Ge–H stretches of the germyl anion with 3 quanta

In the germyl anion (SMILES [GeH3-]), take 3 Ge–H bonds that share their Ge atom, and no other motion. With Δrᵢ a bond's extension and Morse parameters a = 1.55 Å⁻¹, let xᵢ = aᵢΔrᵢ ∈ ℝ, pᵢ = −i∂/∂xᵢ and yᵢ = 1 − exp(−xᵢ). Masses, angles and B3LYP/def2-TZVPPD force constants, rounded, give in cm⁻¹

H = 40.7(p₁² + p₂² + p₃²) − 0.05(p₁p₂ + p₁p₃ + p₂p₃) + 18300(y₁² + y₂² + y₃²) + 40(y₁y₂ + y₁y₃ + y₂y₃).

With eigenvalues E₀ ≤ E₁ ≤ … counted by multiplicity, enclose the cluster E₁₀ to E₁₉, in which the bonds share 3 quanta. All claims are about this model, not about experiment.

Bounds, including derived ones and the highest Ritz value, are rounded outwards (lower ones down, upper ones up), and the fraction paid for each cross term is rounded up. Percentages come from the printed numbers.

Uncoupled, the Morse levels are 1726.048(v + ½) − 40.7(v + ½)². In products of those states the cluster's diagonal energies are 7248.6 for |300⟩, |030⟩, |003⟩; 7411.6 for |210⟩, |201⟩, |120⟩, |102⟩, |021⟩, |012⟩; 7493.1 for |111⟩. Moving one quantum gives elements such as ⟨300|H|210⟩ = 0.6, ⟨210|H|201⟩ = 0.4, ⟨210|H|120⟩ = 0.7 and ⟨210|H|111⟩ = 0.5; for harmonic bonds 1 and 2 with a single quantum it would be −0.025·21.20 + 20/21.20 = 0.4, where 21.20 is √(18300/40.7). The eigenvalues of this block are the usual local-mode estimate, and are not bounds.

To count levels, pay for each cross term out of its two squares (2|ab| ≤ a² + b²). That leaves 0.998 of the pᵢ² terms and 0.996 of the yᵢ² terms, so H is at least a sum of Morse oscillators with levels 1720.868(v + ½) − 40.6186(v + ½)². It gives E₁₀ ≥ 7226, which is 22.6 too low. But it has just 20 states with at most 3 quanta, and the lowest of the others, |004⟩, proves E₂₀ ≥ 8621.9.

That is 1129 above the highest Ritz value in those 20 products, 7493.12, so Temple's inequality, with that Ritz vector's variance, gives E₁₉ ≥ 7493.08. For the other levels it would divide by spacings inside the cluster. Lehmann's method needs only the outer gap: if (H − λ)(H − 8621.9) is negative on a j-dimensional space, then E_(20−j) > λ. The table gives the distance between Lehmann's and Ritz's bounds before rounding (but with their floating-point margins), for three levels and for the widest in the cluster, which is also given relative to the cluster's spread of 244.

quanta in the basis | functions | E₀ | E₁₀ | E₁₉ | widest | widest/spread | time
≤ 3 | 20 | 9.5×10⁻⁶ | 0.014 | 0.024 | 0.027 | 0.011% | 50 ms
≤ 5 | 56 | 3.5×10⁻⁷ | 0.0019 | 0.0029 | 0.0046 | 0.0019% | 80 ms
≤ 7 | 120 | 2.7×10⁻⁷ | 5.7×10⁻⁵ | 5.9×10⁻⁵ | 0.00010 | 4.1×10⁻⁵% | 300 ms
≤ 9 | 220 | 3.7×10⁻⁷ | 3.1×10⁻⁶ | 1.9×10⁻⁶ | 3.8×10⁻⁶ | 1.6×10⁻⁶% | 800 ms

The best enclosures are 2558.61101 ≤ E₀ ≤ 2558.61102 and the following. The last column is the Ritz state's weight on products with all quanta in one bond, uncertified.

level | enclosure | block's eigenvalue | which is | weight
E₁₀, E₁₁ | [7248.61011, 7248.61012] | 7248.61669 | too high | 1.00
E₁₂ | [7248.61337, 7248.61339] | 7248.61993 | too high | 1.00
E₁₃ | [7410.48273, 7410.48274] | 7410.48769 | too high | 0.00
E₁₄, E₁₅ | [7410.99648, 7410.99649] | 7411.00205 | too high | 1×10⁻⁵
E₁₆, E₁₇ | [7412.19546, 7412.19547] | 7412.20298 | too high | 2×10⁻⁵
E₁₈ | [7412.68949, 7412.68950] | 7412.69764 | too high | 3×10⁻⁵
E₁₉ | [7493.10305, 7493.10306] | 7493.10964 | too high | 4×10⁻⁹

The same calculation encloses the lower clusters. The lowest 3 levels of a cluster span [1.1498, 1.1499] with 1 quantum, [0.044260, 0.044280] with 2 and [0.003250, 0.003280] with 3. So for these Ge–H bonds the span provably shrinks from 1 to 3 quanta.

Gaps and ratios use the printed bounds unless stated. Intermediate decimals and uncertified values are each rounded from full precision.